Exactly solvable pieces for the spin-3/2 Heisenberg model on the simplex-decorated kagome lattice, J = (1, 1/3, 1/2, 1/2)

Spins 3/2 sit on the infinite kagome lattice with every site replaced by a fully connected group of sites, one for each of its bonds. Its 2D cell has twelve sites (A1 to A12), and A6(−1,1) is A6 shifted by (−1,1) cells. Each cell's 24 bonds form four symmetry classes:
class 1, J₁ = 1: A1–A3, A2–A5, A4–A8, A6–A12, A7–A10, A9–A11 (making dimers)
class 2, J₂ = 1/3: A1–A5, A2–A3, A4–A6, A7–A9, A8–A12, A10–A11 (making dimers)
class 3, J₃ = 1/2: A1–A2, A3–A5, A4–A12, A6–A8, A7–A11, A9–A10 (making dimers)
class 4, J₄ = 1/2: A1–A7, A2–A6(−1,1), A3–A4, A5–A9(0,1), A8–A10, A11–A12(−1,0) (making dimers)
H = Σ J Sᵢ·Sⱼ counts each bond once, with ħ = 1. Bound the ground-state energy per site, e.

Decimal bounds are rounded outwards (lower ones down, upper ones up). Gaps and percentages come from the printed numbers.

Let cₖ be the mean of ⟨S·S⟩ over class k. The classes have 1/2, 1/2, 1/2 and 1/2 bonds per site, so e = (1/2)c₁ + (1/6)c₂ + (1/4)c₃ + (1/4)c₄. An operator inequality on a small piece, averaged over its symmetry copies, constrains c₁, c₂, c₃ and c₄ in any state. Minimizing e under such constraints gives a lower bound. A piece's sites are numbered as listed, and a sum of spins shares its letter with its quantum number.

Single bonds allow −15/4 ≤ c₁, c₂, c₃, c₄ ≤ 9/4, so e ≥ −35/8, with the optimum c = (−15/4, −15/4, −15/4, −15/4).

Stars.
(a) On the two-arm star {A1, A2, A3}, K = S₂+S₃ and T = S₁+K give S₁·K = (1/2)T(T+1) − (1/2)K(K+1) − 15/8, with minimum −6 at (K, T) = (3, 3/2) (next −9/2 at (2, 1/2), then −7/2 at (3, 5/2)). Its bonds 1–3 (class 1) and 1–2 (class 3) give c₁ + c₃ ≥ −6, which the last optimum's −15/2 violates.
(b) The two-arm star {A1, A3, A7} has the levels of (a). Its bonds 1–2 (class 1) and 1–3 (class 4) give c₁ + c₄ ≥ −6, which the last optimum's −15/2 violates.
(c) On the three-arm star {A1, A2, A3, A5}, K = S₂+S₃+S₄ and T = S₁+K give S₁·K = (1/2)T(T+1) − (1/2)K(K+1) − 15/8, with minimum −33/4 at (K, T) = (9/2, 3) (next −27/4 at (7/2, 2), then −21/4 at (5/2, 1)). Its bonds 1–3 (class 1), 1–4 (class 2) and 1–2 (class 3) give c₁ + c₂ + c₃ ≥ −33/4, which the last optimum's −45/4 violates.
By (a), (b) and (c), e = (1/12)(c₁ + c₃) + (1/4)(c₁ + c₄) + (1/6)(c₁ + c₂ + c₃) ≥ −1/2 − 3/2 − 11/8 = −27/8, now at c = (−15/4, −9/4, −9/4, −9/4).

Simplices.
(d) On the tetrahedron {A1, A2, A3, A5}, T = S₁+S₂+S₃+S₄ gives S₁·S₂ + S₁·S₃ + S₁·S₄ + S₂·S₃ + S₂·S₄ + S₃·S₄ = (1/2)T(T+1) − 15/2, with minimum −15/2 at T = 0 (next −13/2 at 1, then −9/2 at 2). Its bonds 1–3, 2–4 (class 1), 1–4, 2–3 (class 2) and 1–2, 3–4 (class 3) give 2c₁ + 2c₂ + 2c₃ ≥ −15/2, which the last optimum's −33/2 violates.
By (a), (b) and (d), e = (1/12)(c₁ + c₃) + (1/4)(c₁ + c₄) + (1/12)(2c₁ + 2c₂ + 2c₃) ≥ −1/2 − 3/2 − 5/8 = −21/8, now at c = (−15/4, 9/4, −9/4, −9/4).

Complete multipartite pieces.
(e) On the square {A1, A2, A3, A5} (opposite corners first), K = S₁+S₂, L = S₃+S₄ and T = K+L give K·L = (1/2)T(T+1) − (1/2)L(L+1) − (1/2)K(K+1), with minimum −12 at (K, L, T) = (3, 3, 0) (next −11 at (3, 3, 1)). Its bonds 1–3, 2–4 (class 1) and 1–4, 2–3 (class 2) give 2c₁ + 2c₂ ≥ −12, which the last optimum's −3 satisfies.
They gain nothing, as c = (−15/4, 9/4, −9/4, −9/4) still satisfies all 3 inequalities kept for these pieces. The others are 2c₂ + 2c₃ ≥ −12, from equal weights on the square {A1, A3, A2, A5} (opposite corners first); and 2c₁ + 2c₃ ≥ −12, from equal weights on the square {A1, A5, A2, A3} (opposite corners first).

Pieces with weighted inner bonds gain nothing, as c = (−15/4, 9/4, −9/4, −9/4) still satisfies all 73 inequalities kept for these pieces, which aren't listed here.

Trial states give upper bounds.
Put A2, A3, A7, A8, A9 and A12 down and A1, A4, A5, A6, A10 and A11 up in every cell. Then 6 of 6, 0 of 6, 6 of 6 and 6 of 6 bonds are antiparallel, so c = (−9/4, 9/4, −9/4, −9/4) and e ≤ −15/8 = −1.875.
On each antiparallel bond, with i up and j down, now apply exp(−2iθ SˣᵢSʸⱼ), and write s = sin θ, u = cos θ. These gates commute, and a partner of spin S shortens a site's mean spin by u^(2S). Summing 2S over a site's partners gives m = 9. With g = uᵐ⁻¹, a gated bond's ⟨S·S⟩ is multiplied by gᵢgⱼ + s(gᵢ + gⱼ), and any other's by u^(2S) for each partner that its ends don't share:
  c₁ = −(9/4)u¹⁶ − (9/2)su⁸
  c₂ = (9/4)u⁶
  c₃ = −(9/4)u¹⁶ − (9/2)su⁸
  c₄ = −(9/4)u¹⁶ − (9/2)su⁸
At s = 0.12, c ≈ (−2.5131, 2.1542, −2.5131, −2.5131) and e ≤ −2.1540.
Or isolate the bonds {A1, A3}, {A2, A5}, {A4, A8}, {A6, A12}, {A7, A10} and {A9, A11}, repeated in every cell. Rotation-averaged ground states make all other bonds vanish. So e ≤ (−6 × 15/4)/12 = −15/8 = −1.875.

Each row keeps the pieces above it, except in the last column. Gaps run from the exact fractions above to the −2.1540 of the gated state, relative to its magnitude.
pieces added | inequalities kept for these pieces (the strongest for each left side) | e ≥ | gap | e ≥ from these and single bonds
single bonds | 8 | −4.3750 | 103% | −4.3750
stars | 11 | −3.3750 | 57% | −3.3750
simplices | 1 | −2.6250 | 22% | −3.0000
complete multipartite pieces | 3 | −2.6250 | 22% | −3.7500
pieces with weighted inner bonds | 73 | −2.6250 | 22% | −2.6250
The last column also rests on:
  3c₁ − 2c₂ − 2c₃ ≥ −45/4, from weights 3 (2–3) and −2 (1–2, 1–3) on the triangle {A1, A2, A5}
  2c₁ + c₂ + 2c₃ + 2c₄ ≥ −57/4, from weights 2 (1–2, 1–3, 1–4) and 1 (3–4) on the tailed triangle {A1, A7, A2, A3}
  2c₁ + 2c₂ + 2c₃ + c₄ ≥ −39/4, from weights 1 (1–2, 1–3, 1–4, 1–5, 3–4, 3–5, 4–5) on the 5-site piece {A1, A7, A2, A3, A5}
  for simplices, e = (1/4)c₁ + (1/12)(−c₂) + (1/4)c₄ + (1/8)(2c₁ + 2c₂ + 2c₃) ≥ −15/16 − 3/16 − 15/16 − 15/16 = −3
  for complete multipartite pieces, e = (1/12)c₁ + (1/4)c₄ + (1/12)(2c₁ + 2c₂) + (1/8)(2c₁ + 2c₃) ≥ −5/16 − 15/16 − 1 − 3/2 = −15/4
  for pieces with weighted inner bonds, e = (1/24)c₁ + (1/24)(3c₁ − 2c₂ − 2c₃) + (1/12)(2c₁ + c₂ + 2c₃ + 2c₄) + (1/12)(2c₁ + 2c₂ + 2c₃ + c₄) ≥ −5/32 − 15/32 − 19/16 − 13/16 = −21/8
Of the inequalities kept in all rows together, 78 aren't printed above, as no bound in the table needs them.

So −2.6250 ≤ e ≤ −2.1540. The gated state leaves slack 0.9738 in (a), 0.9738 in (b) and 1.7560 in (d). Multiplied by 1/12, 1/4 and 1/12, that is 17%, 52% and 31% of the gap of 0.4710. With e ≤ −2.1540, single bonds and the lettered inequalities force c₁ ≤ −0.837; c₂ ≥ −3.402; c₄ ≤ −0.366.

Varying J₂ alone also uses:
  c₁ + c₂ + c₄ ≥ −33/4, from equal weights on the three-arm star {A1, A3, A5, A7}
The bound is then a broken line:
J₂ | optimal c | e ≥
0 to 1/2 | (−15/4, 9/4, −9/4, −9/4) | −3 + (9/8)J₂
1/2 to 1 | (−15/4, −9/4, 9/4, −9/4) | −15/8 − (9/8)J₂
1 to 2 | (−9/4, −15/4, 9/4, −9/4) | −9/8 − (15/8)J₂